Spin conditions in density-matrix bounds: ClPN with P–N at 3.1 Å, (7e, 6o)

The model geometry is Cs, with these bond lengths in Å: P–N 1.56; P–Cl 2.08. Angle: Cl–P–N 107°. From there P–N is set to 3.1 Å, the pieces moving rigidly. H is the Coulomb Hamiltonian of 7 electrons in the 6 natural orbitals of a ²A′ CASSCF/cc-pVDZ solution, with 16 inner orbitals (13 a′, 3 a″) kept full. This finite model is defined by its integrals in double precision, and its lower bounds say nothing about the continuum.

Orbitals (Cs labels; main atomic weights):
1 (a′): mainly s; N 2s 53%, P 3s 40%
2 (a′): σ(P–N); N 2p 51%, P 3p 47%
3 (a″): π(P–N); N 2p 50%, P 3p 48%
4 (a′): N 2p
5 (a″): π*(P–N); N 2p 50%, P 3p 48%
6 (a′): σ*(P–N); N 2p 49%, P 3p 48%

The determinant Φ with occupations |222100⟩ and unpaired spins up lies at −854.2597 hartree. E is H's lowest doublet eigenvalue, in millihartree (mEh) from there, and −E will be called the correlation energy. How much does each way of imposing the spin tighten the lower bound, and can the bounds order the doublet and the quartet of this H?

Energy bounds are rounded outwards (lower ones down, upper ones up). The gaps and percentages that follow come from the printed numbers.

⟨H⟩ is linear in the one- and two-electron density matrices (the moments), so its minimum under conditions that every state obeys is a lower bound, here certified in interval arithmetic. The minimizing moments are called the optimum. With annihilators a, occupations n = a†a and their total N, ⟨B†B⟩ ≥ 0 for any linear combination B of monomials aa (D), a†a† (Q) or a†a (G). For aaa (T1) or a†aa (T2), the three-electron terms cancel in ⟨B†B + BB†⟩ ≥ 0. T2′ is ⟨B†B + CC†⟩ ≥ 0, where C is of type a†aa and B adds single annihilators to it.

Full CI (108 ²A′ functions) gives a state Ψ with the leading weights |222100⟩ 0.205, |220120⟩ 0.164, |211111⟩ 0.143, |221110⟩ 0.121, |202102⟩ 0.091, |200122⟩ 0.080 and occupations 1.999, 1.262, 1.065, 1.000, 0.935, 0.739. With such a weight, Φ may lie well above the Hartree–Fock determinant, which would make relative gaps look smaller. Ψ proves E ≤ −364.296 and is numerically exact, so a lower bound's gap to that is its own slack. The lowest quartet (⁴A′, led by |221110⟩ 0.351, |212101⟩ 0.186) is at most −361.646 and the lowest sextet (⁶A′, led by |211111⟩ 1.00) is at most −356.2.

With only ⟨X(N − 7)⟩ = 0, for X = 1 or a†a, every spin is admitted. ⟨X(S_z − 1/2)⟩ = 0 admits every S ≥ 1/2. ⟨S²⟩ = 3/4 can also be put on spin-averaged moments. One can also fix ⟨S²⟩ together with any S_z of the doublet. In the top component, S_z = 1/2, which is Ψ's and has 4 ↑ and 3 ↓ electrons, ⟨S₋S₊⟩ = 3/4 − 1/2×3/2 = 0, so ⟨XS₊⟩ = 0 as well.

Lower bounds on E, with gaps over the correlation energy:
imposed | moments | DQG | DQG+T1 | DQG+T1+T2′ | seconds | ⟨S²⟩ at DQG
no spin | 204 | −367.66 (0.92%) | −365.335 (0.29%) | −364.343 (0.013%) | 0.07/0.2/0.7 | 1.28
S², averaged | 204 | −367.61 (0.91%) | −365.256 (0.26%) | −364.338 (0.012%) | 0.07/0.1/0.6 | 0.75
S_z = 1/2 alone | 500 | −366.41 (0.58%) | −364.650 (0.097%) | −364.327 (0.0085%) | 0.2/0.5/2.9 | 1.57
S², S_z = 1/2, S₊ | 500 | −366.117 (0.50%) | −364.501 (0.056%) | −364.318 (0.0060%) | 0.3/0.6/3.1 | 0.75

The top component closes 45% of the averaged DQG gap.

With S_z = 1/2 alone, the DQG optimum breaks ⟨XS₊⟩ = 0 for X = a†₄↓a₄↑.
term of XS₊ | Ψ | that optimum
a†₁↑a†₄↓a₄↑a₁↓ | 0.000 | 0.000
a†₂↑a†₄↓a₄↑a₂↓ | −0.047 | −0.046
a†₃↑a†₄↓a₄↑a₃↓ | −0.058 | 0.081
n₄↓ − n₄↑n₄↓ | 0.212 | 0.257
a†₄↓a†₅↑a₅↓a₄↑ | −0.058 | 0.089
a†₄↓a†₆↑a₆↓a₄↑ | −0.047 | −0.044
sum | 0.002 (0 before rounding) | 0.337

Even in the top component, the DQG optimum violates T1, for example on orbitals 2 [σ(P–N)], 4 [N 2p] and 6 [σ*(P–N)]. Take B₁ = a₆↓a₆↑a₄↑ and B₂ = a₆↑a₄↓a₂↑ (braces are anticommutators).
rounded mean of | Ψ | DQG
{B₁†, B₁} = n₄↑n₆↑n₆↓ + (1−n₄↑)(1−n₆↑)(1−n₆↓) = 1 − n₄↑ − n₆↑ − n₆↓ + n₄↑n₆↑ + n₄↑n₆↓ + n₆↑n₆↓ | 0.271 | 0.329
{B₂†, B₂} = n₂↑n₄↓n₆↑ + (1−n₂↑)(1−n₄↓)(1−n₆↑) | 0.142 | 0.033
{B₁†, B₂} = −[n₆↑ + (1−n₆↑)]a†₄↑a†₆↓a₄↓a₂↑ = −a†₄↑a†₆↓a₄↓a₂↑ | 0.189 | 0.162
In the last column the cross term's size exceeds the Cauchy–Schwarz limit √(0.329×0.033) = 0.104. For B = B₁ − 2B₂, ⟨B†B + BB†⟩ = 0.329 + 4×0.033 − 4×0.162 = −0.187, against 0.083 in Ψ. Alone, this 2×2 block gives E ≥ −366.098, closing 1.0% of the gap.

There too, the DQG optimum violates T2, for example on orbitals 2 [σ(P–N)], 4 [N 2p] and 6 [σ*(P–N)]. Take B₁ = a†₄↓a₆↓a₆↑ and B₂ = a†₄↑a₆↑a₂↑.
rounded mean of | Ψ | DQG
{B₁†, B₁} = (1−n₄↓)n₆↑n₆↓ + n₄↓(1−n₆↑)(1−n₆↓) = n₄↓ − n₄↓n₆↑ − n₄↓n₆↓ + n₆↑n₆↓ | 0.271 | 0.329
{B₂†, B₂} = n₂↑(1−n₄↑)n₆↑ + (1−n₂↑)n₄↑(1−n₆↑) | 0.142 | 0.033
{B₁†, B₂} = −[n₆↑ + (1−n₆↑)]a†₄↑a†₆↓a₄↓a₂↑ = −a†₄↑a†₆↓a₄↓a₂↑ | 0.189 | 0.162
In the last column the cross term's size exceeds the Cauchy–Schwarz limit √(0.329×0.033) = 0.104. For B = B₁ − 2B₂, ⟨B†B + BB†⟩ = 0.329 + 4×0.033 − 4×0.162 = −0.187, against 0.083 in Ψ. Alone, this 2×2 block gives E ≥ −366.098, closing 1.0% of the gap.

With averaged moments, the DQG optimum violates T1, for example on orbitals 2 [σ(P–N)], 4 [N 2p] and 6 [σ*(P–N)]. Take B₁ = a₄↑a₂↓a₂↑ and B₂ = a₆↑a₄↓a₂↑.
rounded mean of | averaged Ψ | DQG
{B₁†, B₁} = n₂↑n₂↓n₄↑ + (1−n₂↑)(1−n₂↓)(1−n₄↑) = 1 − n₂↑ − n₂↓ − n₄↑ + n₂↑n₂↓ + n₂↑n₄↑ + n₂↓n₄↑ | 0.359 | 0.477
{B₂†, B₂} = n₂↑n₄↓n₆↑ + (1−n₂↑)(1−n₄↓)(1−n₆↑) | 0.142 | 0.035
{B₁†, B₂} = [n₂↑ + (1−n₂↑)]a†₂↓a†₄↑a₆↑a₄↓ = a†₂↓a†₄↑a₆↑a₄↓ | −0.209 | −0.179
In the last column the cross term's size exceeds the Cauchy–Schwarz limit √(0.477×0.035) = 0.129. For B = B₁ + 2B₂, ⟨B†B + BB†⟩ = 0.477 + 4×0.035 − 4×0.179 = −0.099, against 0.091 in the averaged Ψ.

The quartet is bounded with averaged moments and ⟨S²⟩ = 15/4. With the top component's bounds and the two trial energies, that encloses its height above the doublet.
conditions | quartet ≥ | at least | at most
DQG | −366.80 | −366.80 − (−364.296) = −2.504 | −361.646 − (−366.117) = 4.471
DQG+T1 | −362.107 | −362.107 − (−364.296) = 2.189 | −361.646 − (−364.501) = 2.855
DQG+T1+T2′ | −361.725 | −361.725 − (−364.296) = 2.571 | −361.646 − (−364.318) = 2.672
DQG+T1 proves that the doublet is the lower of the two in these orbitals, and the last rung pins the splitting to a width of 0.101, or 3.8% of the trial energies' difference.